The equation of state of the attractive Hubbard model on the trimerized chain

Spin-½ electrons move on an infinite one-dimensional lattice with sites A, B and C in each cell. Each cell's bonds, with the far end's cell offset in brackets, are of two types:
  α (in trimers): A–B, B–C, with t = 1
  β (between trimers): C–A(1), with t = 0.3
Each site has two bonds.

  H = −Σ_bonds t T_ij + Σ_sites U d_i,

with T_ij = Σ_σ (c†_iσ c_jσ + h.c.), n_i = n_i↑ + n_i↓ and d_i = n_i↑ n_i↓. Here U = −2. Let e(n) be the ground-state energy per site at n electrons per site. What do bounds on it prove about the chemical potential, the charge gap at n = 1 and phase separation?

Bounds are rounded outwards (lower ones down, upper ones up), the lines' intercepts down and trial values Φ up. Percentages come from the printed numbers.

Lower bounds come from Anderson's argument. In a symmetry-averaged state equivalent terms have equal means, so one cell of H − μ Σ n_i has the same mean as any cluster operator h with the same total coefficient for each type of term. That mean is at least the lowest level of h over all particle numbers. The equivalent sites are A ~ C. The coefficients are optimized on the sites B0 C0 A1 B1, and then on B0 C0 A1 B1 C1 A2 B2, there with T_ij and S_i·S_j allowed on further pairs (S_i the spin at i), in 1 s a point. Sites are named by position, so B1 is site B of cell 1. Upper bounds are from matrix-product states of bond dimension up to 56. The gap between the two is given relative to the energy that the upper bound gains over uncorrelated sites, filled at random so as to minimize just the on-site terms.

At n = 1, with sites numbered from 1 as listed, the coefficients on four sites, at μ = −1, round to
  h = −2(T_12 + T_34)/2 − 0.3 T_23 − 4(d_2 + d_3)/2 − 2(d_1 + d_4)/2 + 2(n_2 + n_3)/2 + (n_1 + n_4)/2.
With 0, 1, 2, … electrons the lowest levels are about 0.00, −0.40, −1.49, −1.84, −2.809, −1.84, −1.49, −0.40, 0.00. The proved minimum gives e ≥ [−2.8094 − 1 × 3]/3 ≥ −1.9365.

The table's other lower bounds, including all those on 7 sites, come from separate certificates that are not shown. Unless stated otherwise, what follows uses the better lower bound in each row. Each certificate holds at every density, as a line of slope μ below e(n).
n | lower bound, 4 sites | lower bound, 7 sites | upper bound | uncorrelated sites | gap | the better bound's line
1/6 | −0.3399 | −0.3245 | −0.3233 | −0.1667 | 0.77% | −0.0002 − 1.946n
1/3 | −0.6797 | −0.6477 | −0.6452 | −0.3333 | 0.80% | −0.0051 − 1.928n
1/2 | −1.0162 | −0.9683 | −0.9643 | −0.5000 | 0.86% | −0.0093 − 1.918n
2/3 | −1.3465 | −1.2830 | −1.2817 | −0.6667 | 0.21% | −0.1744 − 1.663n
5/6 | −1.6769 | −1.4715 | −1.4605 | −0.8333 | 1.8% | −0.5665 − 1.086n
1 | −1.9365 | −1.6458 | −1.6329 | −1.0000 | 2.0% | −0.6458 − n
7/6 | −2.0102 | −1.8048 | −1.7938 | −1.1667 | 1.8% | −0.7385 − 0.914n
Exactly, e(0) = 0 and e(2) = −2.

Since e is convex, its slopes on either side of n lie between those of any chords to a lower and a higher density. The best chords give:
  n = 1/6: μ ≥ (−0.3245 − 0)/(1/6) ≥ −1.95 and μ ≤ (−0.6452 + 0.3245)/(1/6) ≤ −1.92
  n = 1/3: μ ≥ (−0.6477 − 0)/(1/3) ≥ −1.95 and μ ≤ (−1.2817 + 0.6477)/(1/3) ≤ −1.90
  n = 1/2: μ ≥ (−0.9683 + 0.3233)/(1/3) ≥ −1.94 and μ ≤ (−1.2817 + 0.9683)/(1/6) ≤ −1.88
  n = 2/3: μ ≥ (−1.2830 + 0.9643)/(1/6) ≥ −1.92 and μ ≤ (−1.4605 + 1.2830)/(1/6) ≤ −1.06
  n = 5/6: μ ≥ (−1.4715 + 1.2817)/(1/6) ≥ −1.14 and μ ≤ (−1.6329 + 1.4715)/(1/6) ≤ −0.96
  n = 1: μ ≥ (−1.6458 + 1.2817)/(1/3) ≥ −1.10 and μ ≤ (−1.7938 + 1.6458)/(1/6) ≤ −0.88
  n = 7/6: μ ≥ (−1.8048 + 1.6329)/(1/6) ≥ −1.04 and μ ≤ (−2 + 1.8048)/(5/6) ≤ −0.23
The charge gap at n = 1, the jump of the slope, is at most −0.88 + 1.10 = 0.22. Chords cannot show that it is positive.

If two densities coexist, e is linear between them. That rules out these pairs, and any that enclose them:
  0 and 1/2: mixed with weights 2/3 and 1/3, they have energy at least −0.3228, but e(1/6) ≤ −0.3233;
  1/6 and 2/3: mixed with weights 2/3 and 1/3, they have energy at least −0.6440, but e(1/3) ≤ −0.6452;
  1/2 and 5/6: mixed with weights 1/2 and 1/2, they have energy at least −1.2199, but e(2/3) ≤ −1.2817;
  2/3 and 7/6: mixed with weights 2/3 and 1/3, they have energy at least −1.4570, but e(5/6) ≤ −1.4605;
  1 and 2: mixed with weights 5/6 and 1/6, they have energy at least −1.7049, but e(7/6) ≤ −1.7938.

At a given μ the density minimizes e − μn. A line a + sn and a trial value Φ of e − μn then require a + (s − μ)n ≤ Φ.
  At μ = −1.7 the state with n = 2/3 reaches −0.1483, so n ≥ (−0.1483 + 0.0093)/(−1.918 + 1.7) ≥ 0.63 and n ≤ (−0.1483 + 0.5665)/(−1.086 + 1.7) ≤ 0.69.
  At μ = −1.5 the state with n = 2/3 reaches −0.2817, so n ≥ (−0.2817 + 0.1744)/(−1.663 + 1.5) ≥ 0.65 and n ≤ (−0.2817 + 0.5665)/(−1.086 + 1.5) ≤ 0.69.
  At μ = −1.3 the state with n = 2/3 reaches −0.4150, so n ≥ (−0.4150 + 0.1744)/(−1.663 + 1.3) ≥ 0.66 and n ≤ (−0.4150 + 0.5665)/(−1.086 + 1.3) ≤ 0.71.
  At μ = −1.1 the state with n = 2/3 reaches −0.5483, so n ≥ (−0.5483 + 0.1744)/(−1.663 + 1.1) ≥ 0.66 and n ≤ (−0.5483 + 0.6458)/(−1 + 1.1) ≤ 0.98.